Completing the square for LiH₆⁸⁺ as a centred trigonal antiprism

Nucleus 1 (charge 3) is at (0,0,0); nuclei 2–4 (charge 1) are at height z = 0.8, 0.48 from the z axis, at azimuths 0°, 120° and 240°; nuclei 5–7 (charge 1) are at height z = −0.8, 0.48 from the z axis, at azimuths 60°, 180° and 300°. They are held fixed. An electron in ℝ³, at distances r₁, …, r₇ from them, has H = −½Δ − 3/r₁ − 1/r₂ − … − 1/r₇ in atomic units. We bound its ground energy E from below by an inequality that holds point by point.

Bounds are rounded outwards (lower ones down, upper ones up), and the proved floor on W also leaves a small margin. Gaps, and the percentages of them closed, come from the printed numbers.

For any real vector field F, ‖∇ψ + Fψ‖² ≥ 0 shows that E is at least the infimum of W = V + ½div F − ½|F|², V being H's potential. With unit vectors uᵢ pointing away from the nuclei, div uᵢ = 2/rᵢ. So F = 3u₁ + u₂ + u₃ + u₄ + u₅ + u₆ + u₇ cancels V exactly, but reaches |F| = 9 far away and proves only E ≥ −40.5.

The point group D₃d makes the sites within {2–7} equivalent. The distances are
site | to 1 | to 2 | to 3 | to 4 | to 5 | to 6 | to 7
1 | 0 | 0.933 | 0.933 | 0.933 | 0.933 | 0.933 | 0.933
2 | 0.933 | 0 | 0.831 | 0.831 | 1.67 | 1.87 | 1.67

Keep those cusps but let F = Σ fᵢuᵢ weaken with tᵢ = rᵢ/(rᵢ + 1). Then V + ½div F = Σ [(fᵢ − Zᵢ)/rᵢ + ½uᵢ·∇fᵢ], Zᵢ being the charges. Tuning the coefficients, and then searching among round ones nearby, gives
f₁ = 3 − 1.8t₁ + 7.7t₁² + 6t₁(t₂+t₃+t₄+t₅+t₆+t₇),
f₂ = 1 − 3.3t₂ − 5.9t₂² + 3.3t₂t₁ − 0.7t₂(t₃+t₄) − 0.4t₂(t₅+t₇) + 0.4t₂t₆,
and the others by symmetry. Far away every t is 1, so Σ fᵢ = 44.9 + 6×(−6.7) = 4.7 and W = −11.045. At some nearer points, in floating point, with W from the two rounded columns before it:
point | all tᵢ | all fᵢ | V + ½div F | ½F² | W
midway 2–3 | 0.46 0.29 0.29 0.42 0.62 0.63 0.63 | 11.66 −0.26 −0.26 −1.07 −2.95 −3.16 −3.16 | −7.401 | 3.298 | −10.699
midway 1–2 | 0.32 0.32 0.43 0.43 0.56 0.58 0.56 | 8.70 −0.57 −1.37 −1.37 −2.62 −2.90 −2.62 | −7.707 | 3.087 | −10.794
midway 2–5 | 0.29 0.46 0.51 0.54 0.46 0.54 0.51 | 8.43 −1.69 −2.14 −2.48 −1.69 −2.48 −2.14 | −6.026 | 5.085 | −11.111
1 beyond 2, seen from the centroid | 0.66 0.50 0.61 0.61 0.72 0.74 0.72 | 20.60 −1.60 −2.53 −2.53 −3.78 −4.04 −3.78 | −3.517 | 5.364 | −8.881
At a nucleus W stays finite, but can depend on the direction of approach: −11.13 at 1 and −9.49 ± 1.15 at 2. The lowest value that a search finds is −11.160, at the distances 0.41, 0.75, 1.0, 0.75, 1.2, 1.2, 0.99 from the nuclei. Points prove nothing between them, so interval arithmetic covers space, up to symmetry, with about 1000000 boxes, and proves W ≥ −11.17 in all of them and beyond. Hence E ≥ −11.17.

W is concave in the coefficients, so tuning them is a convex problem. The proved floors below come from unrounded coefficients, tuned with a penalty on their size and a margin far away to spare boxes; the last column is the optimum without those, on sample points and uncertified. If ten million boxes give no proof, the penalty is raised, and the table counts only the last try. Gaps are measured from the top of −10.928 ≤ E ≤ −10.914, which 18 Sturmian shells give in 2.2 s.
terms in fᵢ | coefficients | E ≥ | gap/(−E) | boxes | time | optimum
tᵢ | 2 | −13.4 | 23% | 2000 | 0.6 s | −13.3
up to tᵢ² | 4 | −12.5 | 15% | 10000 | 0.8 s | −12.4
up to tᵢ⁴ | 8 | −11.59 | 6.2% | 90000 | 0.5 s | −11.31
up to tᵢ², tᵢtⱼ | 9 | −11.09 | 1.6% | 800000 | 5.0 s | −11.07
up to tᵢ³, tᵢtⱼ | 11 | −11.02 | 0.97% | 7000000 | 42 s | −11.00
up to tᵢ⁴, tᵢtⱼ, tᵢ²tⱼ, tᵢtⱼ² | 23 | −10.942 | 0.26% | 4000000 | 25 s | −10.929

From the optimum −12.4, two more powers of tᵢ close 73% of the gap, and the products tᵢtⱼ instead close 90%. In the second row, 81% of the optimum's Lagrange multipliers sit within 0.05 of {2–7}, where W swings over −9.53 ± 2.91 with the direction. With the products that swing is ± 1.16. Leaving out one product and its symmetric partners lowers the optimum −11.07 to −11.33 for t₁t₂ (0.933 apart), but widens the fourth row's optimal gap by under a fifth for t₂t₃ (0.831 apart), t₂t₅ (1.67 apart) or t₂t₆ (1.87 apart).